Effective mass along ∇z from the ground state's density, in a body-centred tetragonal lattice with space group I4mm

In the infinite continuum, H = −∇² + (∇²√ρ)/√ρ has ground state √ρ, where

ρ = 1 + 0.25 C₁ − 0.15 C₂
C₁ = cos x cos z + cos y cos z
C₂ = sin 2z

The coordinates are the phases of the reciprocal basis vectors, in which ∇² = ∂x² + ∂y² + 1.5∂z². For small k along ∇z the lowest band is φ|k|². Bound φ = m/m*, which is also a mean-field condensate's superfluid fraction at this density.

Bounds are rounded outwards (lower ones down, upper ones up). Percentages come from the printed numbers.

For periodic u, the state √ρ exp(iκ(z + u)) has energy κ²J, where J = ⟨ρ|∇(z + u)|²⟩ is a mean over the cell. The best u is exact to order κ², so φ = min J/1.5. Subdividing the cell proves 0.43 ≤ ρ ≤ 1.57, so φ ≥ 0.43. By Cauchy–Schwarz, any conserved current also gives a lower bound. A uniform one gives φ ≥ 1/⟨1/ρ⟩ ≥ 0.95, and straight streamlines (Leggett) the mean of each line's harmonic mean, φ ≥ 0.95. At fixed z, ρ averages to 1 − 0.15 sin 2z, so the best u(z) gives the harmonic mean of that, φ ≤ 0.989.

Any u has a residual r = ∇·ρ∇(z + u), and correcting it would lower J by exactly ⟨r (−∇·ρ∇)⁻¹ r⟩. Replacing ρ there by its extremes puts the minimum between J − R/0.43 and J − R/1.57, where R = ⟨r (−∇²)⁻¹ r⟩. These eight waves are needed, with −∇²f = tf:

wave | t | mean square
f₁ = cos x sin z + cos y sin z | 2.5 | 1/2
f₂ = cos 2z | 6 | 1/2
f₃ = cos x cos z + cos y cos z | 2.5 | 1/2
f₄ = sin 2z | 6 | 1/2
f₅ = cos x cos y sin 2z | 8 | 1/8
f₆ = cos 2x sin 2z + cos 2y sin 2z | 10 | 1/2
f₇ = cos x cos 3z + cos y cos 3z | 14.5 | 1/2
f₈ = sin 4z | 24 | 1/2

∇z·∇C₁ = −1.5 f₁ and ∇z·∇C₂ = 3 f₂. So u = 0 has r = −0.375 f₁ − 0.45 f₂ and R = 0.375²×(1/2)/2.5 + 0.45²×(1/2)/6 ≈ 0.04500, giving 0.930 ≤ φ ≤ 0.981, which gains nothing from below. Next vary u in f₁ and f₂.

−∇·(C₁∇f₁) = (3/2) f₄ + 4 f₅ + (5/4) f₆
−∇·(C₂∇f₁) = −(1/4) f₃ − (11/4) f₇
−∇·(C₁∇f₂) = (3/2) f₃ + (9/2) f₇
−∇·(C₂∇f₂) = 6 f₈

With coefficients c₁ and c₂, J = 1.5 + 0.375 c₁ + 0.45 c₂ + 1.25 c₁² + 3 c₂². Near its minimum, u = −0.15 f₁ − 0.07 f₂ has J ≈ 1.455075 and
r = −0.03 f₂ + 0.031875 f₃ + 0.05625 f₄ + 0.15 f₅ + 0.046875 f₆ + 0.140625 f₇ − 0.063 f₈.
Then R ≈ 0.00177 (its largest parts being 39% from f₇, 20% from f₅ and 15% from f₄), so 0.9673 ≤ φ ≤ 0.9693. The best u has the symmetry of ∇z·∇ρ, and all such waves up to a cutoff give:

symmetrized waves in u | J/1.5 ≤ | φ ≥ | φ ≤ | width/(1 − φ) | time
6 with t ≤ 6 | 0.9697 | 0.9676 | 0.9692 | 5.1% | 1 ms
16 with t ≤ 10.5 | 0.9694 | 0.9679 | 0.9690 | 3.5% | 0.9 ms
39 with t ≤ 24 | 0.968708 | 0.968633 | 0.968688 | 0.18% | 1 ms
90 with t ≤ 42.5 | 0.9686727 | 0.9686690 | 0.9686717 | 0.0086% | 2 ms
203 with t ≤ 80 | 0.96867088 | 0.96867079 | 0.96867085 | 0.00019% | 4 ms

So 1.03234241 ≤ m*/m ≤ 1.03234248. Second order in ρ − 1 gives 1 − 0.04500/1.5, which is provably too high, by about 4.2% of 1 − φ. Along ∇x, φ lies in [0.9936, 0.9937], so that direction is lighter.

Changing the modulation gives:

ρ | second order | certified φ
1 + 0.125 C₁ − 0.075 C₂ | 0.9925 | [0.9924, 0.9925]
1 − 0.15 C₂ | 0.9888 | [0.9886, 0.9887]
1 + 0.25 C₁ | 0.9813 | [0.9807, 0.9808]